Weighted clusters for the spin-1/2 ring-exchange model on the stacked triakis triangular lattice, J = (1, 1, 1, 1), K = −0.2

Spins 1/2 sit on the infinite stacked triakis triangular lattice (identical layers directly above each other). Its 3D cell has three sites (A, B1, B2), and A(1,0,0) is A shifted by (1,0,0) cells. Each cell's twelve bonds form four symmetry classes:
class 1, J₁ = 1: A–A(1,0,0), A–A(0,1,0), A–A(1,−1,0) (in a layer, making sheets)
class 2, J₂ = 1: A–B1, A–B1(1,0,0), A–B1(0,1,0), A–B2, A–B2(−1,0,0), A–B2(0,−1,0) (in a layer, making sheets)
class 3, J₃ = 1: A–A(0,0,1) (between layers, making chains)
class 4, J₄ = 1: B1–B1(0,0,1), B2–B2(0,0,1) (between layers, making chains)
H = Σ J Sᵢ·Sⱼ + K Σ R counts each bond once, with K = −0.2 and ħ = 1. Each cell has a term R on the rings A–A(0,0,1)–B1(0,0,1)–B1, A–A(0,0,1)–B1(0,1,1)–B1(0,1,0), A–A(0,0,1)–B1(1,0,1)–B1(1,0,0), A–A(0,0,1)–B2(−1,0,1)–B2(−1,0,0), A–A(0,0,1)–B2(0,−1,1)–B2(0,−1,0) and A–A(0,0,1)–B2(0,0,1)–B2. It is the cyclic permutation of the four spins plus its inverse. Bound the ground-state energy per site, e.

Bounds are rounded outwards (lower ones down, upper ones up). Unless stated otherwise, gaps and percentages come from the printed numbers.

Let c₁, c₂, c₃, c₄ be the means of ⟨S·S⟩ over each class and r that of ⟨R⟩ over the rings. Then e = c₁ + 2c₂ + (1/3)c₃ + (2/3)c₄ − 0.4 r. One bond has S·S = −3/4, 1/4 at total spin 0, 1, with levels −0.75, 0.25. R lies between −2 and 2. Term by term, e ≥ −4 × 0.75 − 2 × 0.4 = −3.8000.

Any state bounds e from above. These repeat a unit along the given cell vectors, perhaps with commuting or disjoint gates on top, so that interval arithmetic can evaluate them on the infinite lattice.
optimized unit | repeated by | e ≤
twelve unentangled spins | (1,0,0) (1,−2,0) (0,0,2) | −0.5416
one 16-site and two 4-site clusters | (1,0,2) (1,0,−2) (1,−2,0) | −0.7048
one 16-site and two 4-site clusters joined by six 4-site gates | (1,0,2) (1,0,−2) (1,−2,0) | −0.7446

For Anderson's cluster bound, spread one cell's total couplings, 3 for c₁, 6 for c₂, 1 for c₃, 2 for c₄ and −1.2 for r, over the matching terms in a cluster, to make an operator W. Averaged over its symmetry copies, ⟨W⟩ = 3e in the ground state, so e ≥ λ/3 for its lowest eigenvalue λ. The weights can be tuned, and other terms added with weights that cancel over equivalent places, since neither changes that average. These are six of 42 clusters tried with tuned weights, each the best trade-off of bound and simplicity in its size range, except III, picked as a weaker contrast:
I, a class-4 bond with five of its eight neighbours: B1, B1(0,0,1), A, A(−1,0,0), A(0,−1,0), A(−1,0,1), A(0,−1,1)
II, B1 with its five neighbours and three further sites: B1, A, A(−1,0,0), A(0,−1,0), B2(−1,−1,0), B1(0,0,1), B1(0,0,−1), A(0,0,1), A(0,0,−1)
III, a class-4 bond with its eight neighbours: B1, B1(0,0,1), B1(0,0,−1), B1(0,0,2), A, A(−1,0,0), A(0,−1,0), A(0,0,1), A(−1,0,1), A(0,−1,1)
IV, B1 with its five neighbours and five further sites: B1, A, A(−1,0,0), A(0,−1,0), B2(−1,−1,0), B1(0,0,1), B1(0,0,−1), A(−1,0,1), A(−1,0,−1), A(0,−1,1), A(0,−1,−1)
V, B1 with its five neighbours and six further sites: B1, A, A(−1,0,0), A(0,−1,0), B2(−1,−1,0), A(−1,−1,0), B1(0,0,1), B1(0,0,−1), A(−1,0,1), A(−1,0,−1), A(0,−1,1), A(0,−1,−1)
VI, B1 with its five neighbours and ten further sites: B1, A, A(−1,0,0), A(0,−1,0), B2(−1,−1,0), A(−1,−1,0), B1(0,0,1), B1(0,0,−1), A(−1,0,1), A(−1,0,−1), A(0,−1,1), A(0,−1,−1), A(0,0,1), A(0,0,−1), B2(−1,0,0), B2(0,−1,0)

The table has certified lower bounds on e, with the number of free weights in brackets. The gap is from a row's best bound to the best trial state's energy, relative to 0.6446, that state's depth below the infinite-temperature energy −0.1.
cluster | sites | bonds by class | equal weights | tuned weights | added pair terms | added four-site terms | gap | seconds
I | 7 | 4+5+2+1 | −1.7210 | −1.6601 (4) | −1.6561 (7) | −1.6561 (36) | 141% | 0.1
II | 9 | 3+7+2+2 | −1.7073 | −1.3460 (4) | −1.3386 (6) | −1.3177 (15) | 89% | 0.3
III | 10 | 6+6+3+3 | −1.4583 | −1.3889 (1) | −1.3598 (2) | −1.3595 (6) | 95% | 0.3
IV | 11 | 5+9+4+2 | −1.3296 | −1.2132 (5) | −1.2065 (9) | −1.1524 (79) | 63% | 3
V | 12 | 7+10+4+2 | −1.3508 | −1.1751 (7) | −1.1639 (13) | −1.1297 (141) | 60% | 9
VI | 16 | 11+16+6+2 | −1.2251 | −1.1106 (13) | −1.0919 (32) | not run | 54% | 26
On VI, tuned weights close 24% of the gap from −1.2251 and added pair terms 3.9%. The 9 sites of II beat the 10 of III by 0.0418.

Number the sites of VI from 1 to 16. Each row's terms share its weight evenly.
for | terms | equal weight | mean in a ground state of that W | tuned weight
c₁ | 2–3, 2–4 | 6/11 | −0.024 | 1.556
c₁ | 3–4 | 3/11 | −0.216 | 0.932
c₁ | 3–6, 4–6 | 6/11 | 0.029 | 0.611
c₁ | 9–11, 10–12 | 6/11 | −0.525 | −0.044
c₁ | 9–13, 10–14, 11–13, 12–14 | 12/11 | −0.059 | −0.055
c₂ | 1–2 | 0.375 | −0.313 | 1.095
c₂ | 1–3, 1–4 | 0.75 | −0.107 | 2.351
c₂ | 2–15, 2–16 | 0.75 | −0.072 | 0.705
c₂ | 3–5, 4–5 | 0.75 | −0.031 | 1.208
c₂ | 3–15, 4–16 | 0.75 | −0.457 | 0.86
c₂ | 5–6 | 0.375 | −0.746 | 0.238
c₂ | 7–9, 7–11, 8–10, 8–12 | 1.5 | −0.065 | −0.277
c₂ | 7–13, 8–14 | 0.75 | −0.498 | −0.18
c₃ | 2–13, 2–14 | 1/3 | −0.335 | 0.146
c₃ | 3–9, 3–10, 4–11, 4–12 | 2/3 | −0.267 | 0.854
c₄ | 1–7, 1–8 | 2 | −0.340 | 2
r | 2–13–7–1, 14–2–1–8 | −0.4 | 1.080 | −0.38
r | 3–9–7–1, 4–11–7–1, 10–3–1–8, 12–4–1–8 | −0.8 | 0.624 | −0.82
Equal weights let c₂ be −0.746 on 5–6 but −0.031 on the equivalent 3–5. Tuning gives these two terms the weights 0.24 and 0.60, and both means become −0.201 in a mixture of the tuned W's lowest states. For total Sᶻ = 0, 1, 2, 3, 4, W's lowest levels are −3.3318, −3.3318, −3.3318, −3.3315, −3.1720, and no other sector goes below the least of them. With these rounded weights, interval Cholesky factorization proves W ≥ −3.3318, so e ≥ −1.1106.

That optimum still tells apart operators that the lattice makes equivalent. Added terms equalize the sets (a), (b) and (c) in turn, each the best of up to four tried, using eleven of the 19 further free weights.
set | added terms | mean just before its turn | weight
(a) | S·S on 1–9, 1–10, 1–11, 1–12 | 0.092 | −1.109
(a) | S·S on 1–13, 1–14 | 0.085 | −0.738
(a) | S·S on 2–7, 2–8 | 0.115 | 0.355
(a) | S·S on 3–7, 3–8, 4–7, 4–8 | 0.119 | 0.916
(a) | S·S on 5–9, 5–10, 5–11, 5–12 | 0.131 | 0.215
(a) | S·S on 9–15, 10–15, 11–16, 12–16 | 0.162 | 0.279
(a) | S·S on 13–15, 13–16, 14–15, 14–16 | 0.136 | 0.082
(b) | S·S on 2–9, 2–10, 2–11, 2–12 | 0.047 | 0.086
(b) | S·S on 3–11, 3–12, 4–9, 4–10 | 0.029 | −0.009
(b) | S·S on 3–13, 3–14, 4–13, 4–14 | 0.034 | −0.261
(b) | S·S on 6–9, 6–10, 6–11, 6–12 | 0.112 | 0.184
(c) | S·S on 1–6 | 0.039 | −0.09
(c) | S·S on 2–5 | 0.066 | 0.042
(c) | S·S on 3–16, 4–15 | 0.075 | 0.048
The 18 earlier weights are now 1.366, 0.872, 0.755, 0.001, 0.006, 1.102, 2.572, 0.667, 1.226, 0.923, 0.216, −0.44, −0.266, 0.083, 0.917, 2, −0.379, −0.821. With this rounding, W ≥ −3.2769, so e ≥ −1.0923, a gain of 0.0183. With unrounded weights, the three steps bring 82%, 16% and 3% of the gain (101% in all, owing to rounding). The table's −1.0919 comes from a separate certificate, with all 32 free weights tuned to seven decimals.

The best lower bound is the table's entry for VI with added pair terms, whose certificate isn't printed. So −1.0919 ≤ e ≤ −0.7446, which is 0.2030 to 0.5503 below the unentangled state's −0.5416.
uncertified mean | optimum of cluster VI | best trial state | difference × coefficient in e
c₁ | −0.0811 | 0.0223 | 0.1034
c₂ | −0.1943 | −0.1330 | 0.1226
c₃ | −0.3127 | −0.3094 | 0.0011
c₄ | −0.3317 | −0.3588 | −0.0181
r | 0.7420 | 0.3966 | 0.1382
The last column adds up to 0.3472, which differs from cluster VI's gap of 0.3473 owing to rounding.

Retuning cluster V, without added terms, at other values of K gives these bounds, beside some of its uncertified means:
K | e ≥ | r
−0.8 | −2.5464 | 1.26
−0.6 | −2.0516 | 1.21
−0.4 | −1.5823 | 1.12
0 | −0.8880 | 0.43
0.2 | −1.1576 | −1.07
0.6 | −2.1394 | −1.31
Used as a trial state at another K, the original ground state has energy e + (2r)(K + 0.2), which can't be below that row's bound. Since e ≤ −0.7446, K = 0 gives r ≥ (−0.8880 + 0.7446)/0.4 ≥ −0.359 and K = −0.8 gives r ≤ (−2.5464 + 0.7446)/(−1.2) ≤ 1.502.